An electron and a repulsive charge in a quarter ball: hypervirial bounds

In effective atomic units, H = −½∇² + 1/r acts in the 3D continuum region r < 5, 0 < φ < π/2, with ψ = 0 at r = 5 and ψ = 0 on the flat part of the boundary. Use moments of the density to locate E, the lowest level with the angular factor sin²θ sin 2φ, and its force on the wall at r = R = 5, meaning −∂E/∂R at fixed potential. Levels are counted within that sector.

Bounds, including intermediate ones, are rounded outwards (lower ones down, upper ones up), and the e at which the search starts is rounded down. Gaps come from the printed numbers.

With r = 5x and e = 50E, u = r × (radial function) obeys −u″ + Qu = eu, where Q = 6/x² + 10/x. Let ∫u² dx = 1 and w = u′(1)². For g(0) = 0, the commutator with g∂ + ∂g gives ⟨Dg⟩ = g(1)w, where Dg = ½g‴ + 2(e − Q)g′ − Q′g. So
  g = x: w = 2e − 10⟨1/x⟩
  g = x²: w = 4e⟨x⟩ − 12⟨1/x⟩ − 30
  g = x³: w = 6e⟨x²⟩ − 21 − 50⟨x⟩
  g = x⁴: w = 8e⟨x³⟩ − 24⟨x⟩ − 70⟨x²⟩
  g = x⁵: w = 10e⟨x⁴⟩ − 18⟨x²⟩ − 90⟨x³⟩
  g = x⁶: w = 12e⟨x⁵⟩ − 110⟨x⁴⟩
  g = x⁷: w = 14e⟨x⁶⟩ + 33⟨x⁴⟩ − 130⟨x⁵⟩
  g = x⁸: w = 16e⟨x⁷⟩ + 84⟨x⁵⟩ − 150⟨x⁶⟩
If Dg > 0 inside and g(1) ≤ 0, the two sides have opposite signs, so no level has that e. Dg is linear in e, so checking two energies excludes all between. The windows below are placed knowing the levels, from local-energy bounds.

Since 1/r ≥ 0.2, and the lowest level without it is at least 0.6643, E ≥ 0.8643. The search therefore starts at e = 43.

g = 11x − 66x² + 142x³ − 364x⁵ + 419x⁶ − 142x⁷ has g(1) = 0 and
  x·Dg = e(22x − 264x² + 852x³ − 3640x⁵ + 5028x⁶ − 1988x⁷) + 682 − 1002x − 7100x² + 6552x³ + 32760x⁴ − 50776x⁵ + 18460x⁶.
At e = 43 that is 682 − 56x − 18452x² + 43188x³ + 32760x⁴ − 207296x⁵ + 234664x⁶ − 85484x⁷, which stays above 3 on 0 < x < 1, coming closest near x = 0.44.
At e = 44 that is 682 − 34x − 18716x² + 44040x³ + 32760x⁴ − 210936x⁵ + 239692x⁶ − 87472x⁷, which stays above 0.66 on 0 < x < 1, coming closest near x = 0.73.
This excludes 43 ≤ e ≤ 44.

g = 6x − 5x² − 216x³ + 1177x⁴ − 2717x⁵ + 3166x⁶ − 1825x⁷ + 414x⁸ has g(1) = 0 and
  x·Dg = e(12x − 20x² − 1296x³ + 9416x⁴ − 27170x⁵ + 37992x⁶ − 25550x⁷ + 6624x⁸) + 4686x − 17448x² − 33484x³ + 244530x⁴ − 408485x⁵ + 272026x⁶ − 62100x⁷.
At e = 44 that is 5214x − 18328x² − 90508x³ + 658834x⁴ − 1603965x⁵ + 1943674x⁶ − 1186300x⁷ + 291456x⁸, which stays above 6.4x on 0 < x < 1, coming closest near x = 0.46.
At e = 46 that is 5238x − 18368x² − 93100x³ + 677666x⁴ − 1658305x⁵ + 2019658x⁶ − 1237400x⁷ + 304704x⁸, which stays above 0.46x on 0 < x < 1, coming closest near x = 0.71.
This excludes 44 ≤ e ≤ 46.

g = 2x − 26x² + 149x³ − 466x⁴ + 833x⁵ − 843x⁶ + 448x⁷ − 97x⁸ has g(1) = 0 and
  x·Dg = e(4x − 104x² + 894x³ − 3728x⁴ + 8330x⁵ − 10116x⁶ + 6272x⁷ − 1552x⁸) + 292 − 2349x + 3734x² + 17626x³ − 74970x⁴ + 107514x⁵ − 66388x⁶ + 14550x⁷.
At e = 63 that is 292 − 2097x − 2818x² + 73948x³ − 309834x⁴ + 632304x⁵ − 703696x⁶ + 409686x⁷ − 97776x⁸, which stays above 0.1 on 0 < x < 1, coming closest near x = 0.57.
At e = 73 that is 292 − 2057x − 3858x² + 82888x³ − 347114x⁴ + 715604x⁵ − 804856x⁶ + 472406x⁷ − 113296x⁸, which stays above 0.22 on 0 < x < 1, coming closest near x = 0.50.
This excludes 63 ≤ e ≤ 73.

Local-energy bounds show that the lowest level is the only one between e = 46 and 63, with the next Δ ≈ 53.5 higher. For each degree of g, linear programs extend chains of excluded windows inwards from those two values until the steps become small, each aimed part of the way to the known level and checked exactly. On what is left, any g with g(1) = 1 puts w between the extremes of Dg.
degree | new windows | e ≥ | e ≤ | gap/Δ | w ≥ | w ≤ | seconds
4 | 0 | 46 | 63 | 0.32 | 75 | 110 | 0.06
6 | 0 | 46 | 63 | 0.32 | 76 | 109 | 0.07
8 | 9 | 46.8 | 51.1 | 0.080 | 78.2 | 86.2 | 0.3
10 | 11 | 48.97 | 49.90 | 0.017 | 82.2 | 84.0 | 0.3
12 | 13 | 49.156 | 49.249 | 0.0017 | 82.62 | 82.80 | 0.5
14 | 16 | 49.2142 | 49.2178 | 6.7e-5 | 82.7333 | 82.7400 | 0.8
The best of these give 0.984284 ≤ E ≤ 0.984356, and the force w/(2R³) = w/250 lies between 0.330933 and 0.330960.

The eigenfunction has e ≈ 49.22, ⟨1/x⟩ ≈ 1.570, ⟨x⟩ ≈ 0.6683 and ⟨x²⟩ ≈ 0.4645 (uncertified), so the first relation reads w ≈ 98.44 − 15.70 ≈ 82.7.